The octupole polarizability of a Coulomb tail with a modified core, in two dimensions

One particle moves in the 2D continuum with H = −½∇² + V and V = −3/(8r) − (9/8)/(r + 4). The positive function ψ = (1 + r/4) exp(−r) solves Hψ = Eψ with E = −1/2, and so is the ground state. For W = r³ cos 3φ, bound α = 2⟨Wψ|(H − E)⁻¹|Wψ⟩/⟨ψ|ψ⟩ from both sides, using only averages in ψ. Bounds are rounded outwards. Widths are taken from the printed bounds; other table entries, intermediate steps and diagnostics use unrounded values.

As an exception, percentages come from the printed numbers.

The density ψ² has ⟨r⁴⟩ = 505/34, ⟨r⁵⟩ = 870/17, ⟨r⁶⟩ = 3465/17, ⟨r⁷⟩ = 15645/17 and ⟨r⁸⟩ = 157815/34. With u = rψ′/ψ, ⟨u²r⁴⟩ = 315/2, ⟨u²r⁵⟩ = 12285/17 and ⟨u²r⁶⟩ = 125685/34, and by parts ⟨2urᵏ⟩ = −(k + 2)⟨rᵏ⟩. The angular factor Y = cos 3φ has mean square 1/2, and −r²∇²Y = 9Y.

For a trial response Fψ, the energy above E is ½⟨|∇F|²⟩, so Hylleraas's principle reads α ≥ ⟨4FW − |∇F|²⟩. With F = f(r)Y this is (1/2)⟨4fr³ − f′² − 9f²/r²⟩. The best multiple of r³ gives Kirkwood's α ≥ (1/2)×(6930/17)²/(4545/17) = 533610/1717 ≈ 310.7. Adding r⁴ gives the matrix [4545/17, 18270/17; 18270/17, 86625/17] and source v = (6930/17, 31290/17), so f = 6062r³/12681 + 3302r⁴/12681 and α ≥ (1/2)×674.141 ≈ 337.07.

From above, take any flow J that carries the induced charge, −∇·(ψ²J) = 2ψ²W. Then ⟨4FW − |∇F|²⟩ = ⟨|J|² − |J − ∇F|²⟩, so α ≤ ⟨|J|²⟩ (Thomson's principle), with no need for a gap. For J = aY r̂ + br∇Y, any a(r) fixes 9b = 2r⁴ + ra′ + (1 + 2u)a, and α ≤ (1/2)⟨a² + 9b²⟩. A purely angular flow gives α ≤ (2/9)⟨r⁸⟩ = 17535/17 ≈ 1032. For a = cr², the bound is (1/18)[315630/17 − 2×(34650/17)c + Bc²], with B = 4×(315/2) − 18×(505/34) = 6165/17. At c = 770/137 it is α ≤ 920045/2329 ≈ 395.1. Two terms have B = [6165/17, 24780/17; 24780/17, 116235/17] and the source 5v, so a = 19138r²/13021 + 13446r³/13021 and α ≤ 74614435/221357 ≈ 337.08.

With n terms on each side (powers 3, 4, 5, 6, … in f, and one lower in a):
n | ms | α ≥ | α ≤ | width/α
1 | 0.9 | 310 | 396 | 26%
2 | 2 | 337.0703 | 337.0774 | 0.0021%
3 | 5 | 337.07266 | 337.07332 | 0.00020%
4 | 10 | 337.072843 | 337.072921 | 2.3×10⁻⁵%
6 | 20 | 337.0728644 | 337.0728662 | 5.3×10⁻⁷%

Before rounding, the width is exactly ⟨|J − ∇F|²⟩. The flow accounts for 69% of it at n = 1 and 64% at n = 2. Kirkwood's value, 533610/1717, is 7.8% too low. Read backwards with the last row, Unsöld's α ≤ 2⟨W²⟩/Δ limits the gap Δ from E to this channel's spectrum to at most 0.6047, which says less than the continuum's threshold, 1/2 above E.